A Delsarte–Yudin test of an eigenspace embedding of the triangular graph T(8) as a ground state of 1/r² on S¹⁹

N = 28 classical particles lie on the unit sphere in ℝ²⁰, and r is the chord between two. The energy E sums 1/r² over all 378 pairs, and E₀ is its minimum. The candidate is the vertices of the triangular graph T(8), which is distance-regular with intersection array {12, 5; 1, 4}, projected on the eigenspace −2 of its adjacency matrix and normalized.

Bounds are rounded outwards (lower ones down, upper ones up). Unlike other decimals, differences from a bound (also as percentages) use its printed value.

A vertex has 12, 15 others at graph distances 1, 2. The eigenvalue equation for the inner products t_i at distance i reads 12t₁ = −2, 1 + 6t₁ + 5t₂ = −2t₁, so they are −1/6, 1/15. Their squares sum to 7/5 over all vertices, which confirms the dimension 28/(7/5) = 20.

With t = x·y = 1 − r²/2, a pair has f(t) = 1/(2 − 2t). The zonal polynomials of S¹⁹ are P₁ = t, P₂ = (20t² − 1)/19, P₃ = (22t³ − 3t)/19, … Decimals are calculated from unrounded values, and then rounded.
t | partners n | f | P₂ | P₃
−1/6 | 12 | 3/7 | −4/171 | 43/2052
1/15 | 15 | 15/28 | −41/855 | −653/64125
So E/N = ½ Σ n f = 369/56. The candidate's structure factors S_k = 1 + Σ n P_k are S₁ = 0, S₂ = 0, S₃ = 4697/4275, so it's a 2-design. Any configuration's S_k are sums of squares, and for h = Σ c_k P_k,
2E/N = 28c₀ − h(1) + Σ n (f − h) + Σ_(k≥1) c_k S_k.
A bound needs h ≤ f and c₁, c₂, … ≥ 0.

Interpolating f at its own −1/6, −1/6, 1/15, 1/15 gives Newton coefficients 3/7, 18/49, 135/343, 2025/4802, and h = 10089/19208 + (117981/211288) P₁ + (4617/9604) P₂ + (38475/105644) P₃. It proves E₀/N ≥ 6.3892, and misses the candidate by (c₃S₃)/2 ≈ 0.200.

In an ideal 2-design, the 27 partners would have Σt = −1, Σt² = 2/5. Radau quadrature puts them at −1 and the root of 130t + 3, that is at −1, −0.0231, with weights 0.39, 26.61. Let h touch f nearby. The divided differences of f at −1, 0, 0 are
order 0: 1/4, 1/2, 1/2
order 1: 1/4, 1/2
order 2: 1/4
Newton's products expand as
t + 1 = 1 + P₁
(t + 1)t = 1/20 + P₁ + (19/20) P₂
So h = 41/80 + (1/2) P₁ + (19/80) P₂. The slack f − h = (1/4)(t + 1)t²/(1 − t) is nonnegative on [−1, 1). Hence E₀/N ≥ (28c₀ − h(1))/2 = (28 × 41/80 − 5/4)/2, and
6.5500 ≤ E₀/N ≤ 6.5893.

These bounds differ by 0.0393, which is 7.0% of the 0.558 saved over random positions. Of the slack, 75.8% comes from t = −1/6 and 24.2% from t = 1/15. The candidate is not a ground state: numerical descent reaches a verified E/N ≤ 6.5715, which is below the candidate's E/N by 0.0178, or 45% of the gap. So 6.5500 ≤ E₀/N ≤ 6.5715.

Lower degrees give 6.508 (degree 1, contacts at −0.037).